Ground-state positivity for a compass model on a graph of six sites and six bonds

Each site has a spin ½ with Pauli matrices X, Y, Z, and a string is a product of these. Without a trial state, bound ⟨O⟩ from below in every ground state, for
  (a) H = −2X₁X₂ − 2X₂X₃ − Z₂Z₄ − Y₂Y₅ − X₄X₅ + Z₅Z₆
    O = X₄X₅
  (b) H = −Z₁Z₂ − Y₂Y₃ − 2X₂X₄ − 2X₂X₅ − Z₄Z₅ − 2Y₅Y₆
    O = Z₁Z₂
  (c) H = X₁X₂ + X₂X₃ − 2Z₂Z₄ − 3Y₂Y₅ − 3X₄X₅ + Z₅Z₆
    O = Z₂Z₄
  (d) H = Y₁Y₂ + X₂X₃ − 3X₂X₄ + Z₂Z₅ + 2Y₄Y₅ + 2X₅X₆
    O = X₂X₄

Lower bounds are rounded down. Percentages come from the rounded numbers as printed.

(a) No operator A can lower a ground state's energy E₀, so ⟨A†[H, A]⟩ = ⟨A†(H − E₀)A⟩ ≥ 0. Write Re for the Hermitian part. Squares have nonnegative means in any state. Take
  A₁ = 5Z₄ − 2iY₄X₅
    [H, A₁] = 4Z₂X₄X₅ + 4Y₂Y₄Z₅ + 10iY₄X₅ − 4Z₄ + 4Y₄Y₅Z₆
    Re(A₁†[H, A₁]) = −40 + 8Z₂Z₄ + 8Y₂Y₅ + 58X₄X₅ − 8Z₅Z₆
  A₂ = 5 − 10X₄X₅ − 4iZ₂Y₄X₅ + 4iY₂X₄Z₅ + 4iX₄Y₅Z₆
    A₂†A₂ = 173 − 100X₄X₅ − 80Z₂Z₄ − 80Y₂Y₅ + 80Z₅Z₆ − 32Z₂Z₄Z₅Z₆
Let W = 10Re(A₁†[H, A₁]) + A₂†A₂, and compare it with O term by term:
operator | coefficient in W | in 480·O
X₄X₅ | 10·58 − 100 = 480 | 480
Z₂Z₄ | 10·8 − 80 = 0 | 0
Y₂Y₅ | 10·8 − 80 = 0 | 0
Z₅Z₆ | 10·(−8) + 80 = 0 | 0
Z₂Z₄Z₅Z₆ | −32 | 0
1 | 10·(−40) + 173 = −227 | 0
So 480·O = W + 227 + 32Z₂Z₄Z₅Z₆. As ⟨W⟩ ≥ 0 and no string's mean exceeds 1 in size, ⟨O⟩ ≥ (227 − 32)/480 = 13/32 ≥ 0.4062.

Numerically (uncertified) the least mean is 0.675, of which the bound proves 60%.

(b) A commutator with H has mean 0 in any eigenstate. Take
  A₁ = 4X₂ + iZ₁Y₂ − iZ₂Y₃
    [H, A₁] = −8iZ₁Y₂ − 4X₂ + 8iZ₂Y₃ + 4Z₁Z₂X₄ + 4Y₂Y₃X₄ + 4Z₁Z₂X₅ + 4Y₂Y₃X₅
    Re(A₁†[H, A₁]) = −32 + 36Z₁Z₂ + 36Y₂Y₃ + 8X₂X₄ + 8X₂X₅
  A₂ = 1 − 5Z₁Z₂ − iZ₁X₂Y₃ + 2iZ₁Y₂X₄ + 2iZ₁Y₂X₅
    A₂†A₂ = 35 − 10Z₁Z₂ − 10Y₂Y₃ − 20X₂X₄ − 20X₂X₅ + 8X₄X₅
  i[H, Z₁X₂Y₃]/2 = Y₂Y₃ − Z₁Z₂, whose mean is 0
Let W = 5Re(A₁†[H, A₁]) + 2A₂†A₂ − 160(i[H, Z₁X₂Y₃]/2):
operator | in W | in 320·O
Z₁Z₂ | 5·36 + 2·(−10) − 160·(−1) = 320 | 320
Y₂Y₃ | 5·36 + 2·(−10) − 160 = 0 | 0
X₂X₄ | 5·8 + 2·(−20) = 0 | 0
X₂X₅ | 5·8 + 2·(−20) = 0 | 0
X₄X₅ | 2·8 = 16 | 0
1 | 5·(−32) + 2·35 = −90 | 0
So 320·O = W + 90 − 16X₄X₅. Thus ⟨O⟩ ≥ (90 − 16)/320 = 37/160 ≥ 0.2312.

Numerically the least mean is 0.381, of which the bound proves 61%.

(c) Take
  A₁ = 3X₄ + iZ₂Y₄
    [H, A₁] = 2X₁Y₂Y₄ + 2Y₂X₃Y₄ − 12iZ₂Y₄ − 4X₄ + 6X₂Y₄Y₅ + 6Z₂Z₄X₅
    Re(A₁†[H, A₁]) = −24 − 2X₁X₂ − 2X₂X₃ + 40Z₂Z₄ + 6Y₂Y₅ + 6X₄X₅
  A₂ = 5Y₂ − 2iX₂Z₄ − iX₁Z₂ − iZ₂X₃ − 3Y₅ − 3Y₂X₄X₅
    A₂†A₂ = 49 − 20Z₂Z₄ + 10X₁X₂ + 10X₂X₃ − 30Y₂Y₅ − 30X₄X₅ + 2X₁X₃ − 6X₁X₂X₄X₅ − 6X₂X₃X₄X₅
Let W = 5Re(A₁†[H, A₁]) + A₂†A₂:
operator | in W | in 180·O
Z₂Z₄ | 5·40 − 20 = 180 | 180
X₁X₂ | 5·(−2) + 10 = 0 | 0
X₂X₃ | 5·(−2) + 10 = 0 | 0
Y₂Y₅ | 5·6 − 30 = 0 | 0
X₄X₅ | 5·6 − 30 = 0 | 0
X₁X₃ | 2 | 0
X₁X₂X₄X₅ | −6 | 0
X₂X₃X₄X₅ | −6 | 0
1 | 5·(−24) + 49 = −71 | 0
So 180·O = W + 71 − 2X₁X₃ + 6X₁X₂X₄X₅ + 6X₂X₃X₄X₅. Thus ⟨O⟩ ≥ (71 − 2 − 6 − 6)/180 = 19/60 ≥ 0.3166.

Numerically the least mean is 0.363, of which the bound proves 87%.

(d) Take
  A₁ = 12Y₄ + 8iX₂Z₄ − Y₁Y₂Y₄
    [H, A₁] = 16Y₁Z₂Z₄ − 48Y₄ − 2iY₁Z₂X₃Y₄ − 72iX₂Z₄ − 16Y₂Z₄Z₅ + 2iY₁X₂Y₄Z₅ − 32X₂X₄Y₅
    Re(A₁†[H, A₁]) = −1152 − 80Y₁Y₂ − 2X₂X₃ + 1264X₂X₄ − 130Z₂Z₅ − 256Y₄Y₅ + 16Y₁Y₂X₃X₄ − 32Y₁Z₂Z₄Y₅
  A₂ = 11X₂X₄ + 4Z₂Z₅ + 11Y₄Y₅ + 2iY₁Z₂X₄ − 6iY₂X₄Z₅ + 12iX₂Z₄Y₅
    A₂†A₂ = 442 + 44Y₁Y₂ + 132Z₂Z₅ + 264Y₄Y₅ − 312X₂X₄ + 44Y₁Z₂Z₄Y₅ + 48Y₁Y₂Y₄Y₅
  i[H, Y₁Z₂X₄]/2 = −X₂X₄ + Y₁Y₂X₃X₄ − 3Y₁Y₂ + 2Y₁Z₂Z₄Y₅, whose mean is 0
  i[H, X₂Z₄Y₅]/2 = Y₁Z₂Z₄Y₅ − 3Y₄Y₅ − 2X₂X₄ − 2X₂Z₄Z₅X₆, whose mean is 0
Let W = Re(A₁†[H, A₁]) + A₂†A₂ − 12(i[H, Y₁Z₂X₄]/2) + 2(i[H, X₂Z₄Y₅]/2):
operator | in W | in 960·O
X₂X₄ | 1264 − 312 − 12·(−1) + 2·(−2) = 960 | 960
Y₁Y₂ | −80 + 44 − 12·(−3) = 0 | 0
X₂X₃ | −2 | 0
Z₂Z₅ | −130 + 132 = 2 | 0
Y₄Y₅ | −256 + 264 + 2·(−3) = 2 | 0
Y₁Y₂X₃X₄ | 16 − 12 = 4 | 0
Y₁Z₂Z₄Y₅ | −32 + 44 − 12·2 + 2 = −10 | 0
Y₁Y₂Y₄Y₅ | 48 | 0
X₂Z₄Z₅X₆ | 2·(−2) = −4 | 0
1 | −1152 + 442 = −710 | 0
So 960·O = W + 710 + 2X₂X₃ − 2Z₂Z₅ − 2Y₄Y₅ − 4Y₁Y₂X₃X₄ + 10Y₁Z₂Z₄Y₅ − 48Y₁Y₂Y₄Y₅ + 4X₂Z₄Z₅X₆. Thus ⟨O⟩ ≥ (710 − 2 − 2 − 2 − 4 − 10 − 48 − 4)/960 = 319/480 ≥ 0.6645.

Numerically the least mean is 0.883, of which the bound proves 75%.